Seven quantum particles joined as a network of 12 bonds: bounds from springs

Seven distinguishable particles of mass 1 move in the three-dimensional continuum at zero total momentum. They are bonded along 12, 15, 16, 17, 23, 26, 27, 34, 36, 37, 45, 67, and H = Σpᵢ²/2mᵢ + Σ_bonds v(r), with ħ = 1. Bound the ground-state energy E for v = ln r and v = r.

Bounds are rounded outwards (lower ones down, upper ones up), and the constants in their formulas in the safe direction. Percentages come from the printed numbers.

If the kinetic energy is at least Σap², with each p conjugate to its bond, then E is at least the sum of the lowest levels e(a) of ap² + v. The naive split divides each particle's 1/2m equally among its bonds. Any springs kr²/2 on the bonds give a split that wastes nothing: if their ground state has ⟨r²⟩ = (3/2)D on a bond, then a = kD²/2 and p = Σₗ⟨rₗ·r⟩pₗ/⟨r²⟩ (optimized Hall–Post). In the tables D, a and e are rounded down in turn, and sums count each bond of a row. For k = 1 the normal modes' z = ω² solve (z − 5)²(z² − 7z + 7)(z² − 7z + 11) = 0, and are 1.21, 2.38, 4.62, 5, 5, 5.79, so Σω = ΣD ≈ 11.67.
bonds | naive a | D | a
12, 16, 17, 23, 36, 37 | 1/8 + 1/8 = 1/4 | 0.919515 | 0.422753
15, 34 | 1/8 + 1/4 = 3/8 | 1.137537 | 0.646995
26, 27, 67 | 1/8 + 1/8 = 1/4 | 0.894427 | 0.399999
45 | 1/4 + 1/4 = 1/2 | 1.194936 | 0.713936

For v = ln r, scaling gives e(a) ≥ 1.04433 + (ln a)/2. The best springs obey k ∝ 1/D, solved by iteration (0.06 s) and rounded.
bond | naive e | e at k = 1 | tuned k | D | a | e
12 (×6) | 0.3511 | 0.61384 | 0.95 | 0.94949 | 0.42822 | 0.62027
15 (×2) | 0.5539 | 0.82662 | 0.65 | 1.38242 | 0.62110 | 0.80619
26 (×3) | 0.3511 | 0.58618 | 1 | 0.90350 | 0.40815 | 0.59626
45 | 0.6977 | 0.87584 | 0.6 | 1.51192 | 0.68577 | 0.85572
Summing over bonds gives E ≥ 4.9654 (naive), 7.97066 (k = 1) and 7.97850 (tuned k). Parabolas α + 0.546 kr²/2 that touch v lie above it, so envelope theory gives Σα + (3/2)Σω ≤ −1.5291 + 16.2405 × √0.546, and E ≤ 10.4713. A Gaussian with variances sD has ⟨H⟩ ≤ 4.0602/s + 6 ln s + 4.6007, so E ≤ 8.2576 at s = 0.677. Write it as exp(−ρ²/4s). Any function of this hyperradius ρ sees at most −0.90227∇² + 12 ln ρ − 12.402 in 18 dimensions, the operator that reproduces those terms, so E ≤ 8.2023.
Thus 7.97850 ≤ E ≤ 8.2023. Relative to ⟨T⟩ = 6, the three splits fall short by 54%, 3.9% and 3.7%, and the envelope misses by 38%. Tuning the springs closes 3% of the gap left at k = 1.

For v = r, scaling gives e(a) ≥ 2.3381 a^(1/3). The best springs obey k ∝ 1/√D, solved by iteration (0.07 s) and rounded.
bond | naive e | e at k = 1 | tuned k | D | a | e
12 (×6) | 1.472 | 1.75479 | 0.98 | 0.931043 | 0.424752 | 1.75755
15 (×2) | 1.686 | 2.02222 | 0.86 | 1.218459 | 0.638396 | 2.01322
26 (×3) | 1.472 | 1.72272 | 1 | 0.898026 | 0.403225 | 1.72734
45 | 1.855 | 2.08969 | 0.83 | 1.301099 | 0.702536 | 2.07851
Summing over bonds gives E ≥ 18.475 (naive), 21.83103 (k = 1) and 21.83227 (tuned k). Parabolas α + 0.821 kr²/2 that touch v lie above it, so envelope theory gives Σα + (3/2)Σω ≤ 7.706 + 17.017 × √0.821, and E ≤ 23.125. A Gaussian with variances sD has ⟨H⟩ ≤ 4.2542/s + 19.119 √s, so E ≤ 21.896 at s = 0.583. Functions of its hyperradius see at most −0.94538∇² + 4.5694 ρ in 18 dimensions, so E ≤ 21.882.
Thus 21.83227 ≤ E ≤ 21.882. Relative to the best upper bound, the three splits fall short by 16%, 0.23% and 0.23%, and the envelope misses by 5.7%. Tuning the springs closes 2% of the gap left at k = 1.